Anticommutation bounds for Ising bonds with mixed axes in a field on a polyhedron of 4 triangles and 3 quadrilaterals

With Pauli matrices X, Y, Z on 7 sites, H is the sum of
2XᵢXⱼ on i–j = 1–2, 2–6, 4–7, 5–7
3ZᵢZⱼ on i–j = 1–4, 1–7, 2–3, 3–4, 3–5, 4–5, 5–6, 6–7
−2Zᵢ on every site
Bound its lowest eigenvalue E₀.

Bounds, including those on the stars' eigenvalues, are rounded outwards (lower ones down, upper ones up). Percentages come from the printed bounds.

The 19 terms alone give E₀ ≥ −11×2 − 8×3 = −46. If strings P anticommute in pairs, (Σ cP)² = Σ c². Split H into such groups, and add up their minima:
  2X₁X₂ + 3Z₁Z₇ ≥ −√13
  2X₂X₆ + 3Z₆Z₇ ≥ −√13
  2X₄X₇ + 3Z₃Z₄ ≥ −√13
  2X₅X₇ + 3Z₃Z₅ ≥ −√13
  the 11 terms left, one by one, ≥ −26
So E₀ ≥ −4×√13 − 4×3 − 7×2 ≥ −40.423.

Halving some terms between two groups does better:
  X₁X₂ + 3Z₁Z₄ ≥ −√10
  X₁X₂ + 3Z₂Z₃ ≥ −√10
  X₂X₆ + 3Z₅Z₆ ≥ −√10
  X₂X₆ + 3Z₆Z₇ ≥ −√10
  X₄X₇ + 3Z₁Z₇ ≥ −√10
  X₄X₇ + 3Z₃Z₄ ≥ −√10
  X₅X₇ + 3Z₃Z₅ ≥ −√10
  X₅X₇ + 3Z₄Z₅ ≥ −√10
  the 7 terms left, one by one, ≥ −14
So E₀ ≥ −8×√10 − 7×2 ≥ −39.299.

Or split H into stars, each with the field on a site and half of each of its bonds. Their lowest eigenvalues are at least −5.1 for {1,6}, −4.032 for {2}, −6.5 for {3}, −6.577 for {4,5} and −5.386 for {7}, so E₀ ≥ −39.272.

From above, take a stabilizer state with Z₂ = Z₄ = Z₅ = Z₇ = +1 and Z₁Z₄ = Z₂Z₃ = Z₅Z₆ = −1. Then Z₁Z₇ = Z₁Z₄·Z₄·Z₇ = −1, Z₃Z₄ = Z₂Z₃·Z₂·Z₄ = −1, Z₃Z₅ = Z₂Z₃·Z₂·Z₅ = −1, Z₆Z₇ = Z₅Z₆·Z₅·Z₇ = −1, Z₄Z₅ = Z₄·Z₅ = +1 (frustrated), Z₁ = Z₁Z₄·Z₄ = −1 (frustrated), Z₃ = Z₂Z₃·Z₂ = −1 (frustrated) and Z₆ = Z₅Z₆·Z₅ = −1 (frustrated). The other 4 terms average 0, as each anticommutes with one of these (X₁X₂ with Z₂, X₂X₆ with Z₂, X₄X₇ with Z₄, X₅X₇ with Z₅). So E₀ ≤ −7×3 − 4×2 + 3×2 + 3 = −20.

Diagonalization certifies −20.76624 ≤ E₀ ≤ −20.76623. Relative to that upper bound, the groups are 89% off, the stars 89% and the stabilizer state 3.7%. A moment bound minimizes ⟨H⟩ requiring only ⟨O†O⟩ ≥ 0, for O in the span of 1 and:
  the 21 single Paulis (26 moments after symmetry): E₀ ≥ −27.448, 32% off
  the 19 terms, knowing only which anticommute (Lovász): E₀ ≥ −38.879, 87% off
  the terms, with their true products (68 moments): E₀ ≥ −21.441, 3.2% off
  + all strings on a site or bond (191 moments): E₀ ≥ −20.7676, 0.0066% off
  + products of touching terms (232 moments, 0.1 s): E₀ ≥ −20.76624, <0.001% off
  + products of any two terms (391 moments, 0.8 s): E₀ ≥ −20.76624, <0.001% off

Uncertified means of each type of term:
term | Lovász | last relaxation | a ground state
XX | −0.217 | −0.196 | −0.196
ZZ | −0.976 | −0.721 | −0.721
Z | 0.979 | 0.136 | 0.136